Testing ten moments of four fermion modes

The c are fermion operators, and n = c†c. Does any state have these means?
  (a) ⟨n₁⟩ = 0.2, ⟨n₂⟩ = 0.9, ⟨n₃⟩ = 0.5, ⟨n₁n₂⟩ = 0.1, ⟨n₁n₃⟩ = 0.1, ⟨n₂n₄⟩ = 0.4, ⟨c†₁c₃⟩ = −0.2, ⟨n₁c†₂c₄⟩ = 0, ⟨n₂c†₁c₃⟩ = −0.2, ⟨c†₁c†₂c₄c₃⟩ = 0
  (b) ⟨n₁⟩ = 0.8, ⟨n₂⟩ = 0.7, ⟨n₃⟩ = 1, ⟨n₁n₂⟩ = 0.45, ⟨n₁n₃⟩ = 0.6, ⟨n₂n₄⟩ = 0.2, ⟨c†₁c₃⟩ = −0.5, ⟨n₁c†₂c₄⟩ = −0.15, ⟨n₂c†₁c₃⟩ = −0.05, ⟨c†₁c†₂c₄c₃⟩ = 0.25
  (c) ⟨n₁⟩ = 0.4, ⟨n₂⟩ = 0.9, ⟨n₃⟩ = 0.1, ⟨n₁n₂⟩ = 0.15, ⟨n₁n₃⟩ = 0, ⟨n₂n₄⟩ = 0.6, ⟨c†₁c₃⟩ = −0.2, ⟨n₁c†₂c₄⟩ = 0.05, ⟨n₂c†₁c₃⟩ = 0.05, ⟨c†₁c†₂c₄c₃⟩ = −0.05
  (d) ⟨n₁⟩ = 0.84, ⟨n₂⟩ = 0.2, ⟨n₃⟩ = 0.62, ⟨n₁n₂⟩ = 0.04, ⟨n₁n₃⟩ = 0.16, ⟨n₂n₄⟩ = 0, ⟨c†₁c₃⟩ = 0.22, ⟨n₁c†₂c₄⟩ = 0.36, ⟨n₂c†₁c₃⟩ = −0.08, ⟨c†₁c†₂c₄c₃⟩ = −0.2

(a) For A = x₁·n₁ + x₂·c†₁c₃ + x₃·n₂ + x₄·c†₄c₂ with real x, every state has ⟨A†A⟩ = xᵀMx ≥ 0 (the G condition). Here Mᵢⱼ is the real part of ⟨Oᵢ†Oⱼ⟩, for the operators O in A. The given means are real, so the adjoint of each operator has the same mean:
  M₁₁ = ⟨n₁⟩; M₁₂ = ⟨c†₁c₃⟩; M₁₃ = ⟨n₁n₂⟩; M₁₄ = ⟨n₁c†₂c₄⟩
  M₂₂ = ⟨n₃⟩ − ⟨n₁n₃⟩; M₂₃ = ⟨n₂c†₁c₃⟩; M₂₄ = ⟨c†₁c†₂c₄c₃⟩
  M₃₃ = ⟨n₂⟩; M₃₄ = 0
  M₄₄ = ⟨n₂⟩ − ⟨n₂n₄⟩
With the given numbers, M = [[0.2, −0.2, 0.1, 0], [−0.2, 0.4, −0.2, 0], [0.1, −0.2, 0.9, 0], [0, 0, 0, 0.5]]. No principal 2 × 2 minor is negative. Completing squares,
  10xᵀMx = 5x₄² + (1/2)(2x₁ − 2x₂ + x₃)² + (1/2)(2x₂ − x₃)² + 8x₃².

No square has a negative coefficient, which proves nothing by itself. But the means are those of −|1100⟩ − |1010⟩ − 2|0110⟩ − 2|0101⟩ (created in the order of the modes), of squared norm 10.

(b) With the given numbers, M = [[0.8, −0.5, 0.45, −0.15], [−0.5, 0.4, −0.05, 0.25], [0.45, −0.05, 0.7, 0], [−0.15, 0.25, 0, 0.5]]. Completing squares,
  20xᵀMx = (1/10)(−3x₁ + 5x₂ + 10x₄)² + (1/22)(−17x₁ + 11x₂ − 2x₃)² + (1/1485)(54x₁ + 205x₃)² − (391/27)x₃².

The squared forms are independent, so a negative coefficient makes xᵀMx negative for some x, and no state has these means. For example, A = 2n₁ − n₂ + 3c†₁c₃ − c†₄c₂ demands 4⟨n₁⟩ + 2⟨n₂⟩ + 9⟨n₃⟩ + 12⟨c†₁c₃⟩ − 4⟨n₁n₂⟩ − 9⟨n₁n₃⟩ − ⟨n₂n₄⟩ − 4⟨n₁c†₂c₄⟩ − 6⟨n₂c†₁c₃⟩ − 6⟨c†₁c†₂c₄c₃⟩ ≥ 0, but 4·0.8 + 2·0.7 + 9 + 12·(−0.5) − 4·0.45 − 9·0.6 − 0.2 − 4·(−0.15) − 6·(−0.05) − 6·0.25 = −0.4.

(c) With the given numbers, M = [[0.4, −0.2, 0.15, 0.05], [−0.2, 0.1, 0.05, −0.05], [0.15, 0.05, 0.9, 0], [0.05, −0.05, 0, 0.3]]. Completing squares,
  20xᵀMx = (1/6)(x₁ − x₂ + 6x₄)² + (1/66)(−23x₁ + 11x₂ + 6x₃)² + (1/33)(7x₁ + 24x₃)² − (5/3)x₁².

No state has these means: A = 2n₁ − n₂ + 4c†₁c₃ demands 4⟨n₁⟩ + ⟨n₂⟩ + 16⟨n₃⟩ + 16⟨c†₁c₃⟩ − 4⟨n₁n₂⟩ − 16⟨n₁n₃⟩ − 8⟨n₂c†₁c₃⟩ ≥ 0, but 4·0.4 + 0.9 + 16·0.1 + 16·(−0.2) − 4·0.15 − 8·0.05 = −0.1.

(d) With the given numbers, M = [[0.84, 0.22, 0.04, 0.36], [0.22, 0.46, −0.08, −0.2], [0.04, −0.08, 0.2, 0], [0.36, −0.2, 0, 0.2]]. Completing squares,
  50xᵀMx = (2/5)(x₁ − 2x₂ + 5x₃)² + (2/5)(9x₁ − 5x₂ + 5x₄)² + (1/230)(46x₁ + 149x₂)² − (19579/230)x₂².

No state has these means: A = n₁ − c†₁c₃ − c†₄c₂ demands ⟨n₁⟩ + ⟨n₂⟩ + ⟨n₃⟩ − 2⟨c†₁c₃⟩ − ⟨n₁n₃⟩ − ⟨n₂n₄⟩ − 2⟨n₁c†₂c₄⟩ + 2⟨c†₁c†₂c₄c₃⟩ ≥ 0, but 0.84 + 0.2 + 0.62 − 2·0.22 − 0.16 − 2·0.36 + 2·(−0.2) = −0.06.